H₆⁵⁺ as a regular octahedron: a lower bound from the local energy of a combination of Slater functions

An electron moves around these fixed nuclei, with positions (x, y, z) in bohr:
  1: charge 1 at (0.85, 0, 0)
  2: charge 1 at (0, 0.85, 0)
  3: charge 1 at (−0.85, 0, 0)
  4: charge 1 at (0, −0.85, 0)
  5: charge 1 at (0, 0, 0.85)
  6: charge 1 at (0, 0, −0.85)
E is the ground-state energy. In atomic units, without the constant repulsion between the nuclei, H = −∇²/2 + V, where V is the sum over the nuclei of −(charge)/(distance from the nucleus). Write Δ for ∇².
A variational calculation with many Gaussians gives E ≈ −5.0140 (computed). The task is to prove a lower bound without a basis set.

Terms that are alike share a coefficient, and are written as sums:
  Σ is over all the nuclei
  Σ_K is over the pairs (1, 2), (1, 4), (1, 5), (1, 6), (2, 3), (2, 5), (2, 6), (3, 4), (3, 5), (3, 6), (4, 5) and (4, 6), 1.2 apart
  Σ_L is over the pairs (1, 3), (2, 4) and (5, 6), 1.7 apart
  Σ_T is over the triples (1, 2, 5), (1, 2, 6), (1, 4, 5), (1, 4, 6), (2, 3, 5), (2, 3, 6), (3, 4, 5) and (3, 4, 6)
  Σ_U is over the triples (1, 2, 3), (1, 4, 3), (1, 5, 3), (1, 6, 3), (2, 1, 4), (2, 3, 4), (2, 5, 4), (2, 6, 4), (5, 1, 6), (5, 2, 6), (5, 3, 6) and (5, 4, 6)
Inside a sum, a, b and d are the electron's distances from the first, second and third nucleus. So |∇a| = 1 and Δa = 2/a, and c = ∇a·∇b is the cosine of the angle between the directions to the two nuclei. Also r² = x² + y² + z².

For a positive function P, which may have cusps but no kink across a surface, the local energy of φ = P is
  W = Hφ/φ = V − ΔP/(2P).
For any state ψ, integration by parts gives ⟨ψ|H − W|ψ⟩ = ∫|∇ψ − ψ∇φ/φ|²/2 ≥ 0, so E ≥ inf W (Barta's inequality). If P is a linear combination of fixed functions, W ≥ a given bound is one linear constraint on the coefficients for each point, so the best bound comes from linear programs, and needs no integrals. Only a few constraints are active. Adding a multiple of f to P changes W at the rate ((V − W)f − Δf/2)/P. The sum of these rates, weighted by the active constraints' Lagrange multipliers, is the rate at which the best bound starts to change, so it gives the coefficient's sign. The exception is an f that outgrows P far away, as a negative coefficient would then make P negative. Limits are for ε → 0⁺. Where W diverges, the constraint is that its leading coefficient is not negative, and the rates are those of that coefficient. The rates use the printed coefficients. Multipliers and optimized values are only computed. The multipliers add up to 1, apart from those where W diverges, and negligible ones are left out. “Proved” means that P > 0 and W ≥ the bound were verified for all configurations by interval arithmetic on boxes, with 1/r as a coordinate far away, and with each pole bounded through its coefficient. Proved bounds are rounded down, and the gaps and their percentages come from the bounds and E as printed.

Far away, W tends to −k²/2 if P falls off as exp(−kr), so the bound can only approach E if k ≤ √(−2E) ≈ 3.17. Start with equal orbitals on all the nuclei, P = Σ(exp(−2.7a)). At a nucleus, W has a pole with coefficient 2.7/P minus the charge. For one nucleus of each kind:
  nucleus 1: P ≈ 1.166, coefficient 1.316
No pole is negative, and E ≥ −7.6 is proved, which leaves a gap of 2.6 to the computed E. W is lowest at (0, 0, 0), 0.85 from nuclei 1, 2, 3, 4, 5 and 6, which is constraint (1).

Each new term comes from a scan of simple ones, with exponents and constants sized from the variational calculation. Every candidate in turn is added, with all the coefficients roughly optimized, and is set aside if that fails or makes them very large. One of the rest is picked by how close its bound comes to the computed E, with a penalty for a long formula. The other candidates shown are sampled afterwards, favouring those that gain, but leaving out any that beat it or nearly tie. Pairs of the candidates shown are tried too, though some may be skipped. A pair is kept only if it looks clearly better than those tried that include the term picked and have no tiny coefficient. The search also tries dropping a term that it added earlier. These tries are reported only when they are adopted.

Round 1. About 45 candidates are tried for a term βf, including these:
  f = Σ_T(exp(−0.9a − 0.9b − 0.9d)).
  f = Σ_K(exp(−5a − 5b)), Δf = Σ_K((−10/a − 10/b + 50 + 50c) exp(−5a − 5b)).
  f = Σ_U(exp(−0.9a − 0.9b − 0.9d)).
  f = Σ_L(b exp(−2.7a) + a exp(−2.7b)), Δf = Σ_L((2/b − 5.4b/a + 7.29b − 5.4c) exp(−2.7a) + (2/a − 5.4a/b + 7.29a − 5.4c) exp(−2.7b)). It outgrows P far away, so β ≥ 0.
  f = Σ_K(ab exp(−1.35a − 1.35b)), Δf = Σ_K((2a/b + 2b/a − 2.7a(2 + c) − 2.7b(2 + c) + 2c + 3.645ab(1 + c)) exp(−1.35a − 1.35b)). It outgrows P far away, so β ≥ 0.
  f = r² exp(−2.7√(0.5 + r²)), Δf = (6 + 7.29r⁴/(0.5 + r²) + 2.7r⁴/((0.5 + r²)√(0.5 + r²)) − 18.9r²/√(0.5 + r²)) exp(−2.7√(0.5 + r²)). It outgrows P far away, so β ≥ 0.
  f = Σ_L(ab exp(−2a − 2b)), Δf = Σ_L((2a/b + 2b/a − 8a − 8b + 2c + 8ab − 4ac − 4bc + 8abc) exp(−2a − 2b)).
With all the coefficients optimized again:
  f | rate at (1) | best β | bound
  Σ_T(exp(−0.9a − 0.9b − 0.9d)) | 3.2 | 8.9 | −5.29
  Σ_K(exp(−5a − 5b)) | −0.052 | −9.4 | −7.03
  Σ_U(exp(−0.9a − 0.9b − 0.9d)) | 6.5 | 3.6 | −5.18
  Σ_L(b exp(−2.7a) + a exp(−2.7b)) | −3.9 | no gain (meaning under about 1% of what is left to gain)
  Σ_K(ab exp(−1.35a − 1.35b)) | 3.2 | 0.81 | −6.32
  r² exp(−2.7√(0.5 + r²)) | −0.74 | no gain
  Σ_L(ab exp(−2a − 2b)) | 0.45 | 9.9 | −5.75
Keep Σ_U(exp(−0.9a − 0.9b − 0.9d)), so that P = Σ(exp(−2.7a)) + β Σ_U(exp(−0.9a − 0.9b − 0.9d)).
With β = 3.6, E ≥ −5.183 is proved, which leaves a gap of 0.17.
At the optimum, the active constraint is:
  (1) (0.9, 0, 0.5), 0.50 from nucleus 1: multiplier 1

Round 2. About 45 candidates are tried for a term γf, including these:
  f = Σ_K(exp(−1.35a − 1.35b)/(a + b)), Δf = Σ_K((−2.7/(a(a + b)) − 2.7/(b(a + b)) + 3.645(1 + c)/(a + b) − 2/(a(a + b)²) − 2/(b(a + b)²) + 5.4(1 + c)/(a + b)² + 4(1 + c)/(a + b)³) exp(−1.35a − 1.35b)).
  f = Σ_L(exp(−2a − 2b)), Δf = Σ_L((−4/a − 4/b + 8 + 8c) exp(−2a − 2b)).
  f = Σ_T(exp(−0.9a − 0.9b − 0.9d)).
  f = Σ(a³ exp(−2.7a)), Δf = Σ((12a − 21.6a² + 7.29a³) exp(−2.7a)). It outgrows P far away, so γ ≥ 0.
  f = Σ_L(b exp(−2.7a) + a exp(−2.7b)). It outgrows P far away, so γ ≥ 0.
  f = exp(−4√(0.5 + r²)), Δf = (16r²/(0.5 + r²) + 4r²/((0.5 + r²)√(0.5 + r²)) − 12/√(0.5 + r²)) exp(−4√(0.5 + r²)).
One more from the sample is left out, because its weighted sum of rates is unreliable.
With all the coefficients optimized again:
  f | rate at (1) | best γ | bound
  Σ_K(exp(−1.35a − 1.35b)/(a + b)) | −0.068 | −0.32 | −5.167
  Σ_L(exp(−2a − 2b)) | −0.016 | −7.0 | −5.076
  Σ_T(exp(−0.9a − 0.9b − 0.9d)) | 0.022 | 3.2 | −5.107
  Σ(a³ exp(−2.7a)) | −0.044 | no gain
  Σ_L(b exp(−2.7a) + a exp(−2.7b)) | 0.15 | 1.3 | −5.160
  exp(−4√(0.5 + r²)) | −0.0077 | −6.5 | −5.136
Keep Σ_L(exp(−2a − 2b)), so that P = Σ(exp(−2.7a)) + β Σ_U(exp(−0.9a − 0.9b − 0.9d)) + γ Σ_L(exp(−2a − 2b)).
With γ = −7 and β = 3.7, E ≥ −5.077 is proved, which leaves a gap of 0.063.
At the optimum, the active constraints are:
  (1) (0.8, 0.3, 0.3), 0.43 from nucleus 1: multiplier 0.78
  (2) (0.57, 0, 0), 0.28 from nucleus 1: multiplier 0.22

Round 3. About 40 candidates are tried for a term δf, including these:
  f = Σ_L((a − b) exp(−2.7a) + (b − a) exp(−2.7b)), Δf = Σ_L((2/a − 5.4(a − b)/a − 2/b + 5.4(c − 1) + 7.29(a − b)) exp(−2.7a) + (−2/a + 2/b − 5.4(b − a)/b + 5.4(c − 1) + 7.29(b − a)) exp(−2.7b)).
  f = exp(−4√(2 + r²)), Δf = (16r²/(2 + r²) + 4r²/((2 + r²)√(2 + r²)) − 12/√(2 + r²)) exp(−4√(2 + r²)).
  f = Σ_L(exp(−2.7b)/(2 + a) + exp(−2.7a)/(2 + b)), Δf = Σ_L((−5.4/(a(2 + b)) + 7.29/(2 + b) − 2/(b(2 + b)²) + 5.4c/(2 + b)² + 2/(2 + b)³) exp(−2.7a) + (−5.4/(b(2 + a)) + 7.29/(2 + a) − 2/(a(2 + a)²) + 5.4c/(2 + a)² + 2/(2 + a)³) exp(−2.7b)).
  f = r² exp(−2.7√(0.5 + r²)). It outgrows P far away, so δ ≥ 0.
The rates are left out, because not all their weighted sums are reliable.
With all the coefficients optimized again:
  f | best δ | bound
  Σ_L((a − b) exp(−2.7a) + (b − a) exp(−2.7b)) | 0.18 | −5.059
  exp(−4√(2 + r²)) | −39 | −5.071
  Σ_L(exp(−2.7b)/(2 + a) + exp(−2.7a)/(2 + b)) | 2.6 | −5.066
  r² exp(−2.7√(0.5 + r²)) | no gain
Keep Σ_L((a − b) exp(−2.7a) + (b − a) exp(−2.7b)), so that P = Σ(exp(−2.7a)) + β Σ_U(exp(−0.9a − 0.9b − 0.9d)) + γ Σ_L(exp(−2a − 2b)) + δ Σ_L((a − b) exp(−2.7a) + (b − a) exp(−2.7b)).
With δ = 0.18, γ = −4.5 and β = 2.28, E ≥ −5.06 is proved, which leaves a gap of 0.046.
At the optimum, the active constraints are:
  (1) (0.89, 0.22, 0.35), 0.42 from nucleus 1: multiplier 0.78
  (2) (0, 0, 0), 0.85 from nuclei 1, 2, 3, 4, 5 and 6: multiplier 0.22

Round 4. So far k = 2.7. Try other values in P = Σ(exp(−ka)) + β Σ_U(exp(−ka/3 − kb/3 − kd/3)) + γ Σ_L(exp(−2a − 2b)) + δ Σ_L((a − b) exp(−ka) + (b − a) exp(−kb)), with k/3 rounded up to two digits, optimizing the coefficients for each:
  k = 2.2: set aside (meaning that the optimization failed, or made a coefficient far larger)
  k = 2.5: set aside
  k = 2.7: −5.059
  k = 2.9: −5.127
  k = 3.1: −5.715
So k stays at 2.7.

Round 5. About 30 candidates are tried for a term ηf, including these:
  f = Σ_L(ab exp(−1.35a − 1.35b)), Δf = Σ_L((2a/b + 2b/a − 2.7a(2 + c) − 2.7b(2 + c) + 2c + 3.645ab(1 + c)) exp(−1.35a − 1.35b)). It outgrows P far away, so η ≥ 0.
  f = Σ_L(ab exp(−5a − 5b)), Δf = Σ_L((2a/b + 2b/a − 10a(2 + c) − 10b(2 + c) + 2c + 50ab(1 + c)) exp(−5a − 5b)).
  f = Σ_K(exp(−1.35a − 1.35b)/(a + b)).
  f = Σ_K(b exp(−2.7a) + a exp(−2.7b)), Δf = Σ_K((2/b − 5.4b/a + 7.29b − 5.4c) exp(−2.7a) + (2/a − 5.4a/b + 7.29a − 5.4c) exp(−2.7b)). It outgrows P far away, so η ≥ 0.
  f = Σ(exp(−4a)), Δf = Σ((16 − 8/a) exp(−4a)).
  f = Σ(exp(−10a)), Δf = Σ((100 − 20/a) exp(−10a)).
  f = Σ_K(exp(−5a − 5b)).
With all the coefficients optimized again:
  f | rates at (1), (2) | weighted sum | best η | bound
  Σ_L(ab exp(−1.35a − 1.35b)) | −0.018, −0.016 | −0.018 | no gain
  Σ_L(ab exp(−5a − 5b)) | −0.00014, 0.0013 | 0.00018 | 89 | −5.046
  Σ_K(exp(−1.35a − 1.35b)/(a + b)) | −0.10, −0.38 | −0.16 | −0.072 | −5.051
  Σ_K(b exp(−2.7a) + a exp(−2.7b)) | 1.0, −2.7 | 0.19 | 0.021 | −5.056
  Σ(exp(−4a)) | −0.057, −0.36 | −0.12 | −0.11 | −5.047
  Σ(exp(−10a)) | −0.31, −0.017 | −0.25 | −0.019 | −5.055
  Σ_K(exp(−5a − 5b)) | −0.0090, −0.013 | −0.0099 | −1.5 | −5.048
Keep Σ_L(ab exp(−5a − 5b)), so that P = Σ(exp(−2.7a)) + β Σ_U(exp(−0.9a − 0.9b − 0.9d)) + γ Σ_L(exp(−2a − 2b)) + δ Σ_L((a − b) exp(−2.7a) + (b − a) exp(−2.7b)) + η Σ_L(ab exp(−5a − 5b)).
With η = 90, δ = 0.204, γ = −5.4 and β = 2.137, E ≥ −5.046 is proved, which leaves a gap of 0.032.

So far, P = Σ(exp(−2.7a)) + 2.137 Σ_U(exp(−0.9a − 0.9b − 0.9d)) − 5.4 Σ_L(exp(−2a − 2b)) + 0.204 Σ_L((a − b) exp(−2.7a) + (b − a) exp(−2.7b)) + 90 Σ_L(ab exp(−5a − 5b))
gives E ≥ −5.046. The gap is 0.64% of the binding energy, −E.

The search went further. Those steps are left out, as each gained little or was not proved, but they did lead to a better bound. The best one proved is E ≥ −5.044, which leaves a gap of 0.030, and comes from
  P = Σ(exp(−2.7a)) + 2.09 Σ_U(exp(−0.9a − 0.9b − 0.9d)) − 4.95 Σ_L(exp(−2a − 2b)) + 0.188 Σ_L((a − b) exp(−2.7a) + (b − a) exp(−2.7b)) + 70 Σ_L(ab exp(−5a − 5b)) − 0.05 Σ(exp(−4a)).